Completing the square for a Coulomb-plus-quadratic potential in three dimensions

(a) A particle in three dimensions has H = −∇² + V with V = r² − 1/r (ħ²/2m = 1). E₀ is its lowest energy. Bound E₀ from below by factorizing H, and from above by a trial state.
(b) As in (a), with V = r² − 2/r.
(c) As in (a), with V = r² − 6/r.

Bounds are rounded outwards (lower ones down, upper ones up). Gaps, and the percentages by which bounds miss, come from the rounded numbers as printed.

(a) The ground state has no node, so work among radial states. Here ∇²ψ = ψ″ + 2ψ′/r, with weight r².

For real W(r), integrating ‖ψ′ + Wψ‖² by parts gives H = A†A + U, with A = d/dr + W and U = V + div W − W², where div W = W′ + 2W/r (it is enough to treat ψ that vanish near r = 0). As A†A ≥ 0, E₀ ≥ inf U, and a number lies under U if the difference can be written with no negative term.

With W = a, U = r² − a² + (2a − 1)/r, and inf U is largest near a = 1.15. For W = 1,
  div W = 2/r and W² = 1
  U = r² − 1 + 1/r
  r(U − 7/8) = r³ − 15r/8 + 1 = r(r − 3/4)² + (3/2)(r − 13/16)² + 5/512 ≥ 0
so E₀ ≥ 7/8 = 0.875.

With W = br + a, U = (1 − b²)r² − 2abr + 3b − a² + (2a − 1)/r, and inf U is largest near a = 0.500 and b = 0.797. For W = 4r/5 + 1/2,
  div W = 12/5 + 1/r and W² = 16r²/25 + 4r/5 + 1/4
  U = 9r²/25 − 4r/5 + 43/20
  U − 307/180 = 9r²/25 − 4r/5 + 4/9 = (9/25)(r − 10/9)² ≥ 0
so E₀ ≥ 307/180 > 1.705.

With W = kr + b + a/r, U = (1 − k²)r² − 2bkr − 2ak − b² + 3k + (−2ab + 2b − 1)/r + (a − a²)/r², and inf U is largest near a = 0.0269, b = 0.394 and k = 0.876. For W = 7r/8 + 2/5 + 1/(40r),
  div W = 21/8 + 4/(5r) + 1/(40r²) and W² = 49r²/64 + 7r/10 + 163/800 + 1/(50r) + 1/(1600r²)
  U = 15r²/64 − 7r/10 + 1937/800 − 11/(50r) + 39/(1600r²)
  r²(U − 7/4) = 15r⁴/64 − 7r³/10 + 537r²/800 − 11r/50 + 39/1600 = (15/64)(r² − 112r/75 + 3/10)² + (4/525)(r − 21/32)² + 19r²/56000 ≥ 0
so E₀ ≥ 7/4 = 1.75.

Upper bound. The mean energy of any trial state is at least E₀. The state ψ = e^(−a²r²/2) has ⟨rⁿ⁺²⟩/⟨rⁿ⟩ = (n + 3)/(2a²) and ⟨r⟩ = 2/(√π·a), and kinetic energy 3a²/2. So ⟨H⟩ = 3a²/2 + 3/(2a²) − 2a/√π, which has a minimum near a = 1.11, and a = 9/8 gives E₀ ≤ 243/128 + 32/27 − 9/(4√π) < 1.815.

So 1.750 ≤ E₀ ≤ 1.815, a gap of 3.5% of the kinetic energy (1.88). Numerically (uncertified) E₀ ≈ 1.7852. On the same scale the lower bounds 0.875, 1.705 and 1.750 miss it by 48%, 4.3% and 1.9%, and the upper by 1.6%. In the numerical state, and for the last W, ⟨A†A⟩ makes up 2% of E₀ − 7/4 and ⟨U − 7/4⟩ the other 98%.

(b) With W = a, U = r² − a² + (2a − 2)/r, and inf U is largest near a = 1.38. For W = 3/2,
  div W = 3/r and W² = 9/4
  U = r² − 9/4 + 1/r
  r(U + 3/8) = r³ − 15r/8 + 1 = r(r − 3/4)² + (3/2)(r − 13/16)² + 5/512 ≥ 0
so E₀ ≥ −3/8 = −0.375.

With W = br + a, U = (1 − b²)r² − 2abr + 3b − a² + (2a − 2)/r, and inf U is largest near a = 1.00 and b = 0.604. For W = 3r/5 + 1,
  div W = 9/5 + 2/r and W² = 9r²/25 + 6r/5 + 1
  U = 16r²/25 − 6r/5 + 4/5
  U − 19/80 = 16r²/25 − 6r/5 + 9/16 = (16/25)(r − 15/16)² ≥ 0
so E₀ ≥ 19/80 > 0.237.

Upper bound. The state ψ = e^(−a²r²/2) has ⟨rⁿ⁺²⟩/⟨rⁿ⟩ = (n + 3)/(2a²) and ⟨r⟩ = 2/(√π·a), and kinetic energy 3a²/2. So ⟨H⟩ = 3a²/2 + 3/(2a²) − 4a/√π, which has a minimum near a = 1.26, and a = 4/3 gives E₀ ≤ 8/3 + 27/32 − 16/(3√π) < 0.502.

A more flexible state does better. Take ψ = (1 + 5r/2)φ with φ = e^(−5r/2), so that ψ′/φ = −25r/4. Averaging over the normalized φ², ⟨rⁿ⁺¹⟩/⟨rⁿ⟩ = (n + 3)/5, so ⟨1/r⟩ = 5/2, ⟨r⟩ = 3/5, ⟨r²⟩ = 12/25, ⟨r³⟩ = 12/25 and ⟨r⁴⟩ = 72/125. Then
  norm = ⟨25r²/4 + 5r + 1⟩ = 3 + 3 + 1 = 7
  kinetic = ⟨625r²/16⟩ = 75/4
  potential = ⟨25r⁴/4 + 5r³ + r² − 25r/2 − 10 − 2/r⟩ = 18/5 + 12/5 + 12/25 − 15/2 − 10 − 5 = −801/50
and E₀ ≤ (75/4 − 801/50)/7 = 39/100 = 0.39.

So 0.237 ≤ E₀ ≤ 0.390, a gap of 6.1% of the kinetic energy (2.51). Numerically (uncertified) E₀ ≈ 0.3593. On the same scale the lower bounds −0.375 and 0.237 miss it by 29% and 4.9%, and the upper bounds 0.502 and 0.390 by 5.7% and 1.2%. In the numerical state, and for the last W, ⟨A†A⟩ makes up 4% of E₀ − 19/80 and ⟨U − 19/80⟩ the other 96%.

(c) With W = a, U = r² − a² + (2a − 6)/r, and inf U is largest near a = 3.04. For W = 49/16,
  div W = 49/(8r) and W² = 2401/256
  U = r² − 2401/256 + 1/(8r)
  r(U + 223/25) = r³ − 2937r/6400 + 1/8 = (r − 2/5)²(r + 25/32) + 3r²/160 + 39r/6400 ≥ 0
so E₀ ≥ −223/25 = −8.92.

With W = br + a, U = (1 − b²)r² − 2abr + 3b − a² + (2a − 6)/r, and inf U is largest near a = 3.00 and b = 0.158. For W = r/6 + 3,
  div W = 1/2 + 6/r and W² = r²/36 + r + 9
  U = 35r²/36 − r − 17/2
  U + 613/70 = 35r²/36 − r + 9/35 = (35/36)(r − 18/35)² ≥ 0
so E₀ ≥ −613/70 > −8.758.

Upper bound. The state ψ = e^(−ar) has ⟨rⁿ⁺¹⟩/⟨rⁿ⟩ = (n + 3)/(2a), and kinetic energy a². So ⟨H⟩ = a² + 3/a² − 6a, which has a minimum near a = 3.10, and a = 25/8 gives E₀ ≤ 625/64 + 192/625 − 75/4 < −8.677.

So −8.758 ≤ E₀ ≤ −8.677, a gap of 0.84% of the kinetic energy (9.59). Numerically (uncertified) E₀ ≈ −8.6847. On the same scale the lower bounds −8.920 and −8.758 miss it by 2.5% and 0.76%, and the upper by 0.080%. In the numerical state, and for the last W, ⟨A†A⟩ makes up 2% of E₀ + 613/70 and ⟨U + 613/70⟩ the other 98%.